Gap of an XYZ ferromagnet at its factorizing field on the body-centred cubic lattice

Spins ½ sit on the body-centred cubic lattice (each site has 8 neighbours). H sums a term h over the bonds: P + 3Q, where P projects on |↑↑⟩ − 2|↓↓⟩ and Q on the singlet. Bound the least nonzero level Δ in the limit of large tori.

All bounds are rounded outwards (lower ones down, upper ones up). The percentage width comes from the printed bounds.

In Pauli matrices, h = 1 − (19/20)XX′ − (11/20)YY′ − (1/2)ZZ′ − (3/20)(Z + Z′). The two uniform products of |↑⟩ ± (√2/2)|↓⟩ have zero energy, and overlap by 1/3 per site.

Upper bounds. Call one ground state's spin 0 and the orthogonal spin 1. Then h gives 01 the energy 19/10 and 11 the energy 1/5, with amplitude −11/10 for 01 ↔ 10 and −√2/5 for 01 ↔ 11. Waves of a few flips become orthogonal to both ground states on large tori. One flip spread evenly over all sites costs 8 × 4/5 = 32/5. The normalized uniform waves of one flip and two on bonds have the matrix [[32/5,−4√2/5], [−4√2/5,134/5]], whose lowest level gives Δ ≤ 6.34. Bloch waves of all configurations within 1, 2, 3 moves of one flip (5, 46, 486 per cell, 0.2 s) give 6.34, 6.33, 6.32, and 99.4% of the best one's weight is on single flips. Allowing up to 4 moves gains nothing in the first 3 digits.

Lower bounds come from H² ≥ γH. In H², products of disjoint bonds are ≥ 0, and adjacent ones obey {h,h′} ≥ −c(h + h′), with c set by the worse parity sector of three spins:
on ↓↑↑, ↑↓↑, ↑↑↓, ↓↓↓: h + h′ = [[17,−15,0,−4], [−15,30,−15,0], [0,−15,17,−4], [−4,0,−4,16]]/10, {h,h′} = [[60,−255,241,−92], [−255,450,−255,120], [241,−255,60,−92], [−92,120,−92,128]]/100, c = 181/170
Also h ≤ h² ≤ 3h. So each bond is left with γ = 1 − 14 × 181/170 ≈ −14, which proves nothing.

Knabe's argument squares the star of bonds at each site, which counts each adjacent pair once and each h² twice. The star of 8 has gap ≥ 1.158. Then each bond is left with γ = 1.158 + 1.158 − 3 ≈ −0.68, which proves nothing.
The squares of bonds have gap ≥ 1.26 (a root of 25x³ − 350x² + 1182x − 984). Square each instead, with weight 1/3 so that no product is overcounted, correct the count of h², and pay c for the adjacent pairs left over. Then each bond is left with γ = 4 × 1.26 − 9 − 6 × 181/170 ≈ −10, which proves nothing.

A semidefinite program instead splits H² − γH, sharing out its nearby products and each P and Q among clusters so that every cluster's operator is ≥ 0:
clusters added | shapes so far | unknown weights | Δ ≥ | seconds
three connected sites | 3 | 6 | fails (≈ −12) | 0.01
a site with its neighbours and all their mutual bonds | 4 | 11 | 0.994 | 3
loops of 4 sites | 6 | 20 | 2.74 | 3
all connected sets of 4 | 16 | 89 | 2.78 | 3
two loops with a common bond, up to 7 sites | 22 | 214 | 5.61 | 5
Without the products of disjoint bonds, the last row would give 0.994.

So 5.61 ≤ Δ ≤ 6.32, a width of 11% of the upper bound.